Closing an energy window from both sides: 5 electrons in 6 orbitals of H₂B···H···SiH₃ with H1 1.86 Å from B and 1.50 Å from Si

The reacting complex H₂B···H···SiH₃, with H1 1.86 Å from B and 1.50 Å from Si, in a straight line. Bond lengths in Å: Si–H6 1.46. We keep 5 electrons in 6 localized ROHF/6-31G* orbitals of the doublet, and freeze the other 20. Filled in the mean field: 1 = σ(H1–Si), 2 = σ(Si–H6). Half filled: 3 = sp(B). Empty: 4 = p(B), 5 = σ*(Si–H6), 6 = σ*(H1–Si).

H = Σ h_pq E_pq + ½ Σ (pq|rs)(E_pq E_rs − δ_qr E_ps), where E_pq = a_p†a_q + b_p†b_q, and a and b annihilate up and down electrons. Our bounds are for this finite model, defined by these rounded integrals, with h_pq = h_qp, (pq|rs) = (qp|rs) = (rs|pq) and all others zero. Repulsion integrals under 8 were replaced by their mean field. All energies are in millihartree.
h11 = −1965, h22 = −1836, h33 = −1266, h44 = −1014, h55 = −1176, h66 = −1217, h12 = −59, h13 = 65, h15 = −49, h16 = −105, h23 = 23, h25 = −6, h26 = 74, h35 = 31, h36 = −112, h56 = 64
(11|11) = 567, (11|22) = 263, (11|33) = 327, (11|44) = 240, (11|55) = 287, (11|66) = 495, (22|22) = 588, (22|33) = 173, (22|44) = 133, (22|55) = 489, (22|66) = 281, (33|33) = 467, (33|44) = 411, (33|55) = 183, (33|66) = 301, (44|44) = 481, (44|55) = 141, (44|66) = 227, (55|55) = 458, (55|66) = 295, (66|66) = 476
(13|13) = 44, (15|15) = 14, (16|16) = 116, (25|25) = 114, (26|26) = 14, (34|34) = 39, (36|36) = 34, (56|56) = 18
(11|13) = −47, (11|16) = 111, (11|23) = −12, (11|25) = 38, (11|26) = −31, (11|36) = 20, (11|56) = −14, (22|13) = −39, (22|15) = 28, (22|16) = −31, (22|23) = 15, (22|25) = −86, (22|35) = −19, (22|36) = 43, (22|56) = −30, (33|13) = 60, (33|16) = 41, (33|23) = −14, (33|25) = 16, (33|26) = −12, (33|36) = −62, (33|56) = −8, (44|13) = 59, (44|16) = 26, (44|23) = −12, (44|25) = 9, (44|36) = −70, (55|13) = −43, (55|15) = 15, (55|16) = −29, (55|23) = 11, (55|25) = −66, (55|35) = −12, (55|36) = 44, (55|56) = −16, (66|13) = −35, (66|16) = 104, (66|25) = 36, (66|26) = −23, (66|36) = 19, (66|56) = −9
(12|25) = 8, (13|16) = 13, (13|25) = −9, (13|36) = −30, (14|34) = 10, (15|56) = −13, (16|36) = −18, (23|25) = −9, (25|26) = −13, (25|35) = 8, (25|56) = 10, (26|56) = 10, (34|46) = −12, (35|56) = 8

We want a narrow window on the energy E of the lowest doublet. Is the lower bound or the trial state more at fault? The variational 2-RDM (two-electron reduced density matrix) lower bound, or bootstrap, is a semidefinite program. Its unknowns are the one- and two-body moments (expectation values), and it minimizes ⟨H⟩ under conditions that the true state meets. The moments that it finds, the minimizer, need not be those of any state. They can be taken real, and averaged over spin rotations and the changes of orbitals' signs that leave H unchanged. For an open shell, averaging over rotations makes the program smaller but the bound weaker. We start with the sum rules ⟨N⟩ = 5, ⟨E_pq N⟩ = 5⟨E_pq⟩ and ⟨S²⟩ = ¾, and with ⟨O†O⟩ ≥ 0 for every O that removes two electrons (the P condition), adds two (Q) or moves one (G). At each step we try further conditions, going on to larger ones, up to a limit, if none gains much. We shortlist them by their results, and from that list keep the cheapest that gains at least three quarters as much as the best. We then try some larger trial states, and take the smallest that would gain more than that condition did. As if full CI were out of reach, we allow at most 178 coefficients.

For orbital 1, say, α1 = a1†a1, β1 = b1†b1, α1′ = 1 − α1, n1 = E11, m1 = 2 − n1, q1 = n1 − 1, S1 is its spin, and s1 and d1 project on single and double occupation. A configuration lists the number of electrons in each orbital. The upper bound comes from a cheap configuration-interaction (CI) trial state, here CI in the configurations 221000, 201020, 021002 and 121001, at −5726.808. Its main configurations, with their weights rounded down, are 221000 98.2%, 201020 0.75%, 021002 0.67%, 121001 0.35%. We start from the minimizer's likeliest configuration, and add others, now and later, in order of their gains in perturbation theory. Numbers are computed in floating point unless they are called proved. Proved bounds are rounded outwards. Unproved energies and gains can be off by 1 in their last digit, as we round them so that they add up. Working uses the printed numbers, an expectation value given without working uses the unrounded moments, and a 0 may be a small number rounded.

Step 1. P, Q and G give −5731.121, which leaves a gap of 4.313. We show a few of the moments, rounded, in units of 10⁻⁴. We mostly pick ones that differ a lot from the trial state's, or that a test below depends on.
moment | meaning | trial state | minimizer
d5 | σ*(Si–H6) doubly occupied | 76 | 90
s3 | sp(B) singly occupied | 10000 | 9920
m1m2 | holes in σ(H1–Si) times holes in σ(Si–H6) | 0 | 142
m1n6 | holes in σ(H1–Si) times electrons in σ*(H1–Si) | 305 | 411
S1·S3 | spin correlation of σ(H1–Si) and sp(B) | −18 | −47
S3·S5 | spin correlation of sp(B) and σ*(Si–H6) | 0 | 35
E61² | a pair from σ(H1–Si) to σ*(H1–Si) | −1625 | −1802
Against the trial state, the minimizer changes the terms of H that move no electrons by +7.52. Among the others, it saves most on moving a pair from σ(H1–Si) to σ*(H1–Si) (−2.05), then an electron from σ(H1–Si) to σ*(H1–Si) (−1.79), then a pair from σ(Si–H6) to σ*(Si–H6) (−1.08).

Erdahl's T1 condition is ⟨O†O + OO†⟩ ≥ 0 for any sum O of products of three annihilators. The three-body terms cancel. T2 is like T1, but for products of a creator followed by two annihilators. The negative eigenvalues of the whole T1 matrix, over spin orbitals, add up to −657 in those units, with most weight on products of the orbitals 136 (24%), 235 (16%), 256 (7%) and 156 (6%). Those of T2 add up to −3058, led by 1†13 (7%), 6†36 (6%), 1†25 (5%) and 1†16 (5%).

To find the numbered tests, we scan thousands of simple inequalities at the minimizer, and pick a few that it breaks, favouring short ones with a large estimated gain.

(1) X = α3 + α6 − α1′ takes integer values, so X(X − 1) ≥ 0.
⟨½X(X − 1)⟩ = ⟨α1′ − α1′α3 − α1′α6 + α3α6⟩ = 110 − 68 − 102 + 37 = −23, which is impossible. The trial state gives 0.

(2) The spin of sp(B) can couple to σ*(Si–H6) only while that holds one electron, and S3·S5 is −¾ in a singlet and ¼ in a triplet. So S3·S5 ≤ ¼ s5.
⟨¼ s5 − S3·S5⟩ = ¼(5) − 35 ≈ −34, which is impossible. The trial state gives 0.

Braces limit O to some orbitals. Three sets in braces give the orbitals for each of O's three factors. Doublet or quartet limits O to that spin. We can ask that a few orbitals have a positive reduced density matrix, with only the electron numbers and spins that the other orbitals can complete. Its higher moments are new unknowns, shared with any other condition on those orbitals.
A condition's cost is its number of Lagrange multipliers: one for an equation or inequality, and r(r + 1)/2 for each spin block with r rows, which makes 2034 for P, Q and G. Its least eigenvalue is that of its matrix at the current minimizer, in the moments' units, with a row for each distinct product of operators. Its gain is the rise in the bound when we add it and solve again. A density matrix has a row for each allowed state. Higher moments are chosen to make the least eigenvalue as large as possible, even where kept conditions share them.
To search for good orbitals for a type of condition, we estimate the gains of many choices, solve with up to three of the most promising, and list the best. Other candidates may just take the orbitals of a numbered test. In all we solve with 14 conditions, and list 6.
condition | cost | least eigenvalue | gain
(2) alone | 1 | – | 0.084
density matrix of {1,3} | 15 | −6.8 | 0.145
(1) for every choice of orbitals | 20 | – | 0.200
T1 on {1,3,6} | 37 | −22 | 0.542
T2 on {1,6}†{3}{1,3,6} | 65 | −39 | 0.836
quartet T2 on {1,2,3,6} | 300 | −43 | 0.663
We keep T2 on {1,6}†{3}{1,3,6}, and the gap falls to 3.477.

We can also lower the upper bound. The trial state has 5 coefficients, one for each spin-adapted configuration, and we try some with more.
trial state | coefficients | fall in energy
the same CI with 120002, 201011, 022001, 001022, 120200, 112010, 202010 and 021020 added | 15 | 1.465
CI with a fixed number of electrons in each group of orbitals (2 in {1,6}, 2 in {2,5}, 1 in {3,4}) | 34 | 0.210
CI with at most one singly occupied orbital | 60 | −0.922
multireference CISD (up to two electrons moved from 221000, 201020 or 021002) | 168 | 1.931
We move to the same CI with 120002, 201011, 022001, 001022, 120200, 112010, 202010 and 021020 added, at −5728.273, and the gap falls to 2.012.

Step 2.
moment | meaning | trial state | minimizer
s3 | sp(B) singly occupied | 9991 | 9934
m1m2 | holes in σ(H1–Si) times holes in σ(Si–H6) | 3 | 123
S2·S3 | spin correlation of σ(Si–H6) and sp(B) | 0 | −29
S3·S5 | spin correlation of sp(B) and σ*(Si–H6) | 0 | 24
E61² | a pair from σ(H1–Si) to σ*(H1–Si) | −1674 | −1771

The negative eigenvalues of T1 add up to −454, led by 235 (19%), 136 (12%), 256 (12%) and 125 (9%). Those of T2 add up to −2056, led by 1†25 (5%), 2†23 (5%), 3†25 (4%) and 6†25 (4%).

(3) The spin of σ(Si–H6) can't pair fully with σ(H1–Si) and sp(B) at once. They have spin j ≤ 1, and its product with a spin ½ is at least −(j + 1)/2. So S2·(S1 + S3) ≥ −s2.
⟨s2 + S1·S2 + S2·S3⟩ = 6 + (−4) + (−29) = −27, which is impossible. The trial state gives 1.

(4) X = α3 + β5 + α6 − α1′ − α5 takes integer values, so X(X − 1) ≥ 0.
⟨½X(X − 1)⟩ = ⟨α1′ + α5 − α1′α3 + α1′α5 − α1′β5 − α1′α6 − α3α5 + α3β5 + α3α6 − α5β5 − α5α6 + β5α6⟩ = 110 + 89 − 58 + 23 − 26 − 91 − 39 + 23 + 38 − 86 − 26 + 23 = −20, which is impossible. The trial state gives 4.1. Mixing in 20/24.1 ≈ 83% of the trial state would repair it, so alone it can close at most that much of the gap.

We solve with 13 conditions, and list 7.
condition | cost | least eigenvalue | gain
(4) alone | 1 | – | 0.025
(3) for every choice of orbitals | 60 | – | 0.018
density matrix of {1,2,3} | 104 | −1.7 | 0.094
T1 on {1,2,5,6} | 220 | −15 | 0.260
quartet T2 on {1,2,3,6} | 300 | −22 | 0.261
density matrices of {1,2,5}, {1,3,6} and {1,5,6} | 312 | −1.7 | 0.750
T1 on {2,5}{1,2,3,5}{1,3,5,6} | 510 | −35 | 0.605
We keep the density matrices of {1,2,5}, {1,3,6} and {1,5,6}, and the gap falls to 1.262.

trial state | coefficients | fall in energy
the same CI with 201002 and 210020 added | 17 | 0.150
multireference CISD (up to two electrons moved from 221000 or 201020) | 130 | 0.457
multireference CISD (up to two electrons moved from 221000, 201020 or 021002) | 168 | 0.466
CISDT (up to three electrons moved from 221000) | 172 | 0.300
The condition gained more, so the trial state stays.

Step 3. The unit is now 10⁻⁵.
moment | meaning | trial state | minimizer
n4 | electrons in p(B) | 36 | 379
s3 | sp(B) singly occupied | 99908 | 99576
m2n6 | holes in σ(Si–H6) times electrons in σ*(H1–Si) | 57 | 390
E21 | an electron from σ(H1–Si) to σ(Si–H6) | −5 | 323
E61² | a pair from σ(H1–Si) to σ*(H1–Si) | −16741 | −17266
Against the trial state, the minimizer changes the terms of H that move no electrons by +3.03. Among the others, it saves most on moving a pair from σ(H1–Si) to σ*(H1–Si) (−0.61), then an electron from σ(H1–Si) to sp(B) (−0.57), then an electron from σ(H1–Si) to σ*(H1–Si) (−0.48).

The negative eigenvalues of T1 add up to −1935, led by 235 (18%), 224 (11%), 136 (10%) and 125 (9%). Those of T2 add up to −7179, led by 5†24 (9%), 5†25 (6%), 3†25 (6%) and 1†13 (5%).

(5) This tests the amplitude for moving an electron from σ(H1–Si) to σ(Si–H6) with the T1 operators u = b1a5a6, v = b2a5a6 and w = a1a5b6, writing (u,v) for ⟨u†v + vu†⟩.
(u,u) = ⟨β1α5α6 + β1′α5′α6′⟩ = ⟨β1′ − β1′α5 − β1′α6 + α5α6⟩ = 1023 − 68 − 918 + 61 = 98
(v,v) = ⟨β2α5α6 + β2′α5′α6′⟩ = ⟨β2′ − β2′α5 − β2′α6 + α5α6⟩ = 915 − 842 − 106 + 61 = 28
(w,w) = ⟨α1α5β6 + α1′α5′β6′⟩ = ⟨α1′ − α1′α5 − α1′β6 + α5β6⟩ = 1023 − 70 − 918 + 73 = 108
(u,v) = ⟨−b2†b1 + b2†b1α5 + b2†b1α6⟩ = −162 + 42 + 44 = −76
(u,w) = ⟨−a1†b6†b1a6⟩ = 67
(v,w) = ⟨−a6†b2†b6a1⟩ = 7
For O = 2u + 2v − w, (O,O) = 4(98) + 4(28) + 108 + 8(−76) − 4(67) − 4(7) = −292, which is impossible. The trial state gives 208.

We solve with 11 conditions, and list 6.
condition | cost | least eigenvalue | gain
T1 on {5}{6}{1,2} | 13 | −60 | 0.019
quartet T2 on {2,5,6} | 45 | −25 | 0.028
T1 on {1,2,5,6} | 220 | −77 | 0.049
density matrices of {1,2,6}, {2,3,5} and {2,5,6} | 312 | −13 | 0.173
T1 on {2,5}{1,2,3,5}{1,3,5,6} | 510 | −147 | 0.260
T1 on {1,2,3,5}{1,2,5,6}{1,2,5,6} | 721 | −121 | 0.303
We keep T1 on {2,5}{1,2,3,5}{1,3,5,6}, and the gap falls to 1.002.

trial state | coefficients | fall in energy
the same CI with 201002 and 210020 added | 17 | 0.150
CISD (up to two electrons moved from 221000) | 87 | 0.219
multireference CISD (up to two electrons moved from 221000 or 201020) | 130 | 0.457
CISDT (up to three electrons moved from 221000) | 172 | 0.300
We move to multireference CISD (up to two electrons moved from 221000 or 201020), at −5728.730, and the gap falls to 0.545.

Step 4.
moment | meaning | trial state | minimizer
n4 | electrons in p(B) | 43 | 301
q3 | excess electrons in sp(B) | −18 | −238
S2·S4 | spin correlation of σ(Si–H6) and p(B) | 0 | 44
S4·S6 | spin correlation of p(B) and σ*(H1–Si) | 0 | 5
E31 | an electron from σ(H1–Si) to sp(B) | 1433 | 1607

The negative eigenvalues of T1 add up to −523, led by 136 (22%), 245 (18%), 224 (13%) and 133 (11%). Those of T2 add up to −2508, led by 5†25 (7%), 1†13 (6%), 1†25 (6%) and 5†24 (5%).

(6) While p(B) holds one electron, the other orbitals have spin 0 or 1, to make ½ in all. Then S4·S = ½(S² + S4² − (S − S4)²) is ¾ or −¼. So S4·S ≤ ¾ s4.
⟨S4·S⟩ = ⟨¾ s4 + S1·S4 + S2·S4 + S3·S4 + S4·S5 + S4·S6⟩ = ¾(162) + 0 + 44 + 0 + (−10) + 5 = 160.5
⟨¾ s4 − S4·S⟩ = ¾(162) − 160.5 = −39, which is impossible. The trial state gives 0.

We solve with 18 conditions, and list 9. From a long list like this one we also drop some at random, but never the best of all.
condition | cost | least eigenvalue | gain
(6) alone | 1 | – | 0.004
(6) for every choice of orbitals | 6 | – | 0.004
T1 on {1,3,4,6} | 220 | −25 | 0.049
T2 on {1,2,3,5,6}†{2}{1,5} | 265 | −17 | 0.017
quartet T2 on {1,2,3,5} | 300 | −23 | 0.011
T1 on {1,2,3,5}{1,2,5,6}{1,2,5,6} | 721 | −20 | 0.048
density matrix of {1,2,3,6} | 846 | −2.4 | 0.239
T2 on {1,2,3,6}†{2,5}{1,2,3,5,6} | 2486 | −85 | 0.087
all of T1 | 2695 | −49 | 0.147
We keep the density matrix of {1,2,3,6}, and the gap falls to 0.306.

trial state | coefficients | fall in energy
the same CI with 011012, 012002 and 010022 added | 134 | 0.006
the same CI with 011012, 012002, 010022, 002012, 020201, 110210, 110201 and 012011 added | 142 | 0.010
multireference CISD (up to two electrons moved from 221000, 201020 or 021002) | 168 | 0.009
The condition gained more, so the trial state stays.

Step 5.
moment | meaning | trial state | minimizer
n4 | electrons in p(B) | 43 | 181
m2n4 | holes in σ(Si–H6) times electrons in p(B) | 1 | 308
m2n5 | holes in σ(Si–H6) times electrons in σ*(Si–H6) | 3248 | 3320
E31 | an electron from σ(H1–Si) to sp(B) | 1433 | 1614
E31E52 | electrons from σ(H1–Si) to sp(B) and from σ(Si–H6) to σ*(Si–H6) | 1417 | 2283
Against the trial state, the minimizer changes the terms of H that move no electrons by +0.74. Among the others, it saves most on moving an electron from σ(H1–Si) to sp(B) (−0.18), then two electrons from σ(H1–Si) and σ(Si–H6) to sp(B) and σ*(Si–H6) (−0.16), then a pair from σ(H1–Si) to σ*(H1–Si) (−0.14).

The negative eigenvalues of T1 add up to −306, led by 224 (37%), 136 (16%), 133 (11%) and 256 (8%). Those of T2 add up to −1870, led by 5†24 (20%), 5†25 (6%), 2†25 (4%) and 1†25 (4%).

(7) X = β4 + α5 + α6 − α2′ takes integer values, so X(X − 1) ≥ 0.
⟨½X(X − 1)⟩ = ⟨α2′ − α2′β4 − α2′α5 − α2′α6 + β4α5 + β4α6 + α5α6⟩ = 870 − 80 − 836 − 34 + 58 + 12 + 6 = −4, which is impossible. The trial state gives 6.2. So alone it can close at most 4/10.2 ≈ 39% of the gap.

We solve with 9 conditions, and list 6.
condition | cost | least eigenvalue | gain
(7) alone | 1 | – | 0.002
quartet T2 on {2,3,5,6} | 300 | −4.8 | 0.004
density matrix of {2,4,5,6} | 846 | −2.1 | 0.048
density matrices of {1,3,4,6} and {2,3,5,6} | 1692 | −1.8 | 0.191
all of T1 | 2695 | −58 | 0.082
T2 on {1,2,3,5,6}†{2,3,5}{2,3,5,6} | 3315 | −97 | 0.032
We keep the density matrices of {1,3,4,6} and {2,3,5,6}, and the gap falls to 0.115.

trial state | coefficients | fall in energy
the same CI with 011012, 012002 and 010022 added | 134 | 0.006
the same CI with 011012, 012002, 010022, 002012, 020201, 110210, 110201 and 012011 added | 142 | 0.010
multireference CISD (up to two electrons moved from 221000, 201020 or 021002) | 168 | 0.009
The condition gained more, so the trial state stays.

We stop here, as the gap is under 0.3.

T2′ extends T2 by letting each of its two squares add its own single annihilators, on any of the same orbitals, to O.
These five additions cost 3425. Leaving out each addition in turn would lose 0.000, 0.006, 0.007, 0.148 and 0.191. So T2 on {1,6}†{3}{1,3,6} could now be dropped. For comparison, with the last trial state, P, Q and G would leave 0.544 with all of T1 at a cost of 2695, or 0.034 with all of T2′ at a cost of 30201.

For the member of the multiplet with Sz = S, which S₊ annihilates, instead of the average over rotations, P, Q and G alone would cost 5772 and leave an energy gap of 0.619.

For the conditions that we kept, the Lagrange multipliers write H as a constant plus terms with nonnegative expectation values (a sum-of-squares certificate, too long to print). Rounding them and the trial state, checking in exact arithmetic and rounding the result outwards proves −5728.845 ≤ E ≤ −5728.729.
Evaluating the certificate in the trial state shows where the remaining gap is, rounded so as to add up: 0.003 in P, 0.001 in Q, 0.035 in G, 0.010 in the density matrices of {1,2,5}, {1,3,6} and {1,5,6}, 0.006 in T1 on {2,5}{1,2,3,5}{1,3,5,6}, 0.038 in the density matrix of {1,2,3,6} and 0.022 in the density matrices of {1,3,4,6} and {2,3,5,6}. The other condition has under 0.001. Full CI, which is affordable here, gives −5728.741, so 0.011 of the gap is the trial state's own error.